Casimir bounds for a Heisenberg magnet on a tree of eleven sites

Site i has spin sᵢ and spin vector Sᵢ (ħ = 1). Enclose the lowest eigenvalue E₀ of
  (a) H = S₁·S₂ + 3S₂·S₃ + 3S₃·S₄ + S₄·S₅ + 3S₅·S₆ + 3S₆·S₇ + S₆·S₈ + 4S₇·S₉ + S₈·S₁₀ + 3S₉·S₁₁, with all spins 1/2
  (b) H = 3S₁·S₂ + 3S₂·S₃ + 2S₃·S₄ + S₄·S₅ + 2S₅·S₆ + 2S₆·S₇ + 2S₆·S₈ + S₇·S₉ + 3S₈·S₁₀ + 2S₉·S₁₁, with spin 1 on sites 1, 5, 6, 9 and 11; 1/2 on sites 2, 3, 4, 7, 8 and 10
  (c) H = S₁·S₂ + S₂·S₃ + S₃·S₄ + 3S₄·S₅ + 3S₅·S₆ + 2S₆·S₇ + 3S₆·S₈ + 3S₇·S₉ + 3S₈·S₁₀ + 3S₉·S₁₁, with all spins 1/2

Bounds are rounded outwards (lower ones down, upper ones up). Percentages come from the rounded numbers as printed.

(a) Giving each term its own lowest eigenvalue, E₀ ≥ −69/4. Larger blocks can do better, and the addition of angular momenta solves some of them.

If the spins of two groups of sites add up to p ≥ q, the scalar product of their spin vectors is at least −q(p + 1). Allowing stars (a site with some of its neighbours), write H as the sum of the left sides in
  S₁·S₂ ≥ −(1/2)·(3/2) = −3/4
  S₈·S₁₀ ≥ −3/4
  3S₃·(S₂ + S₄) ≥ −3·(1/2)·2 = −3
  S₅·(S₄ + S₆) ≥ −(1/2)·2 = −1
  S₆·(S₅ + S₇) ≥ −1
  S₆·(S₅ + S₇ + S₈) ≥ −(1/2)·(5/2) = −5/4
  S₇·(S₆ + S₉) ≥ −1
  3S₉·(S₇ + S₁₁) ≥ −3
The shared terms add up: 1 + 1 + 1 = 3 for S₅·S₆, S₆·S₇; 1 + 3 = 4 for S₇·S₉. So E₀ ≥ −47/4 = −11.75.

For an upper bound, take the state with
  S₂ + S₄ (spin 1) and S₁ + S₃ (spin 1) coupled to spin 0, with scalar product −2
  S₇ + S₁₁ (spin 1) and S₉ coupled to spin 1/2 up, with scalar product −1 and ⟨S₇ᶻ⟩ = ⟨S₁₁ᶻ⟩ = 1/3, ⟨S₉ᶻ⟩ = −1/6
  the singlets S₅·S₆ = S₈·S₁₀ = −3/4
In a group of sites at its largest spin p, Sᵢ acts as sᵢ/p times the group's spin, and an inner bond gives sᵢsⱼ. The moments follow from a rule: if spins p and q are coupled to total spin S with Sᶻ = S, the first has the mean z component [S(S+1) + p(p+1) − q(q+1)]/(2S + 2). A bond between separate factors of the state gives ⟨Sᵢᶻ⟩⟨Sⱼᶻ⟩. This gives ⟨H⟩ = −1/2 + 3·(−1/2) + 3·(−1/2) + 3·(−3/4) + 4·(−1/2) − 3/4 + 3·(−1/2) = −10.

Hence −11.75 ≤ E₀ ≤ −10, a gap of 18% of the trial energy's depth below the spectrum's mean (at 0). Numerically (uncertified) E₀ ≈ −10.6601, so the lower bound has 62% of the slack.

(b) Term by term, E₀ ≥ −23.

Allowing stars, write H as the sum of the left sides in
  S₁·S₂ ≥ −1
  3S₈·S₁₀ ≥ −3·(1/2)·(3/2) = −9/4
  S₉·S₁₁ ≥ −1·2 = −2
  2S₂·(S₁ + S₃) ≥ −2·(1/2)·(5/2) = −5/2
  S₃·(S₂ + S₄) ≥ −1
  S₄·(S₃ + S₅) ≥ −5/4
  2S₆·(S₅ + S₇ + S₈) ≥ −2·1·3 = −6
  S₉·(S₇ + S₁₁) ≥ −1·(5/2) = −5/2
Here 1 + 2 = 3 for S₁·S₂; 1 + 1 = 2 for S₉·S₁₁, S₃·S₄; 2 + 1 = 3 for S₂·S₃. So E₀ ≥ −37/2 = −18.5.

For an upper bound, take the state with
  S₂ + S₄ (spin 1) and S₁ + S₃ (spin 3/2) coupled to spin 1/2 up, with scalar product −5/2 and ⟨S₁ᶻ⟩ = 5/9, ⟨S₂ᶻ⟩ = ⟨S₄ᶻ⟩ = −1/6, ⟨S₃ᶻ⟩ = 5/18
  S₅ + S₇ (spin 3/2) and S₆ coupled to spin 1/2 up, with scalar product −5/2 and ⟨S₅ᶻ⟩ = 5/9, ⟨S₆ᶻ⟩ = −1/3, ⟨S₇ᶻ⟩ = 5/18
  the singlets S₈·S₁₀ = −3/4, S₉·S₁₁ = −2
This gives ⟨H⟩ = 3·(−5/6) + 3·(−5/12) + 2·(−5/12) + (−1/6)·(5/9) + 2·(−5/3) + 2·(−5/6) + 3·(−3/4) + 2·(−2) = −430/27 ≤ −15.9259.

Hence −18.5 ≤ E₀ ≤ −15.9259, a gap of 16% of the trial energy's depth below the spectrum's mean (at 0). Numerically E₀ ≈ −17.0262, so the lower bound has 57% of the slack.

(c) Term by term, E₀ ≥ −69/4.

Allowing stars, write H as the sum of the left sides in
  S₄·S₅ ≥ −(1/2)·(3/2) = −3/4
  2S₈·S₁₀ ≥ −2·(1/2)·(3/2) = −3/2
  S₂·(S₁ + S₃) ≥ −1
  S₄·(S₃ + S₅) ≥ −1
  S₅·(S₄ + S₆) ≥ −1
  2S₆·(S₅ + S₇ + S₈) ≥ −5/2
  S₈·(S₆ + S₁₀) ≥ −1
  3S₉·(S₇ + S₁₁) ≥ −3·(1/2)·2 = −3
Here 1 + 1 + 1 = 3 for S₄·S₅; 2 + 1 = 3 for S₈·S₁₀, S₆·S₈; 1 + 2 = 3 for S₅·S₆. So E₀ ≥ −47/4 = −11.75.

For an upper bound, take the state with
  S₁ + S₃ (spin 1) and S₂ coupled to spin 1/2 up, with scalar product −1 and ⟨S₁ᶻ⟩ = ⟨S₃ᶻ⟩ = 1/3, ⟨S₂ᶻ⟩ = −1/6
  S₄ + S₆ (spin 1) and S₅ coupled to spin 1/2 down, with scalar product −1 and ⟨S₄ᶻ⟩ = ⟨S₆ᶻ⟩ = −1/3, ⟨S₅ᶻ⟩ = 1/6
  S₉ and S₇ + S₁₁ (spin 1) coupled to spin 1/2 up, with scalar product −1 and ⟨S₇ᶻ⟩ = ⟨S₁₁ᶻ⟩ = 1/3, ⟨S₉ᶻ⟩ = −1/6
  the singlet S₈·S₁₀ = −3/4
This gives ⟨H⟩ = −1/2 − 1/2 + (1/3)·(−1/3) + 3·(−1/2) + 3·(−1/2) + 2·(−1/3)·(1/3) + 3·(−1/2) + 3·(−3/4) + 3·(−1/2) = −115/12 ≤ −9.5833.

Hence −11.75 ≤ E₀ ≤ −9.5833, a gap of 23% of the trial energy's depth below the spectrum's mean (at 0). Numerically E₀ ≈ −10.6623, so the lower bound has 50% of the slack.